A strict-correlation bound on the ground state of five electrons hopping on 6 sites of a face-centred cubic lattice

A finite lattice model has five spin-½ electrons, at most two per site. With coordinates in units of 1/√2, the sites are A (1,1,0), B (1,0,1), C (2,1,1), D (1,1,2), E (0,2,2), F (0,1,3). The softened Coulomb pair energy 180/(r + 1) is rounded to w = 90, 75, 66, 60, 56 at squared distances r² = 1, 2, 3, 4, 5. A pair on one site has w = 180. A trap 4r² around D gives the rounded site energies v = A 8, B 4, C 4, D 0, E 4, F 4. With n_i counting the particles on site i, the Hamiltonian is Ĥ = T + Σ v_i n_i + W, where W is the total repulsion and T hops with amplitude −t = −5 along the bonds AB, AC, BC, BD, CD, DE, DF, EF. E₀ is its lowest eigenvalue.

Bounds are rounded outwards (lower ones down, upper ones up). Gaps come from the printed numbers.

The pair energies are
    A   B   C   D   E   F
A 180  90  90  75  66  56
B     180  90  90  66  66
C         180  90  66  60
D             180  90  90
E                 180  90
F                     180

Upper bounds. Without hopping, the best configuration (list of occupied sites) is ABCEF, with repulsion 90 + 90 + 66 + 56 + 90 + 66 + 66 + 66 + 60 + 90 = 740 and site energy 24, so E₀ ≤ 764. A trial vector from diagonalizing 300 states of least |S_z| gives E₀ ≤ 758.07, with ⟨n⟩ = A 1.00, B 0.96, C 0.97, D 0.08, E 0.98, F 1.00 (rounding makes them total 4.99). Gaps are relative to the 5.93 that hopping gains.

Lower bounds. For any potential u, Ĥ = (T + Σ (v_i + u_i) n_i) + (W − Σ u_i n_i). The first part describes free fermions, and is at least the sum of its lowest filled levels, which are rounded down here. The second is classical, and is at least its minimum over the 126 configurations.
1. Take u = 0. The filled levels sum to −2·11.32 − 2·3.10 + 7.04 = −21.80. The classical minimum is 740, at ABCEF. So E₀ ≥ 718.20 (gap 672%).
2. Take u = −v, which leaves bare hopping. The filled levels sum to −2·14.22 − 2·7.54 + 2.53 = −40.99. The classical minimum is 740 + 24 = 764, at ABCEF. So E₀ ≥ 723.01 (gap 591%).
3. Take the mean field of the trial occupations, Σ_{j≠i} w_ij ⟨n_j⟩ + 90⟨n_i⟩, rounded and shifted: u = (27, 39, 33, 71, 16, 0). The filled levels sum to 2·1.99 + 2·21.18 + 27.10 = 73.44. The classical minimum is 740 − 115 = 625, at ABCEF. So E₀ ≥ 698.44 (gap 1006%).
4. Maximize over u, which is Kohn–Sham theory with the strictly correlated functional, and round: u = (0, 3, 3, 36, 3, 3). The filled levels sum to −2·3.83 + 2·0.85 + 12.00 = 6.04. The classical minimum is 740 − 12 = 728, at ABCEF (tied with ACDEF). So E₀ ≥ 734.04 (gap 405%).

Before u is rounded, mixtures of the free ground states and of the classical minima share one density, A 1.00, B 0.87, C 1.00, D 0.13, E 1.00, F 1.00 (uncertified). The gap of 24.03 has two sources: the trial vector lies 20.12 above step 4's sum of levels and 3.91 above its classical minimum. Eight of the vector's likeliest configurations are
configuration | repulsion W | Σu | W − Σu above its minimum | probability
ABCEF | 740 | 12 | 0 | 0.882
ACDEF | 773 | 45 | 0 | 0.037
ABDEF | 779 | 45 | 6 | 0.027
ABCDF | 797 | 45 | 24 | 0.011
ABCFF | 814 | 12 | 74 | 0.0093
ACCEF | 824 | 12 | 84 | 0.0085
ABCDE | 813 | 45 | 40 | 0.0062
ABBEF | 836 | 12 | 96 | 0.0062

Changing the hopping, with u optimized anew and each gap relative to that hopping's gain:
t | E₀ ≥, with u = 0 | E₀ ≥, best u | E₀ ≤ | gap
2 | 740.8 | 753.10 | 763.11 | 1125%
5 | 718.2 | 734.04 | 758.07 | 405%
20 | 596.6 | 623.13 | 682.54 | 73%
50 | 351.1 | 386.80 | 460.17 | 24%
200 | −877.5 | −830.36 | −753.62 | 5.1%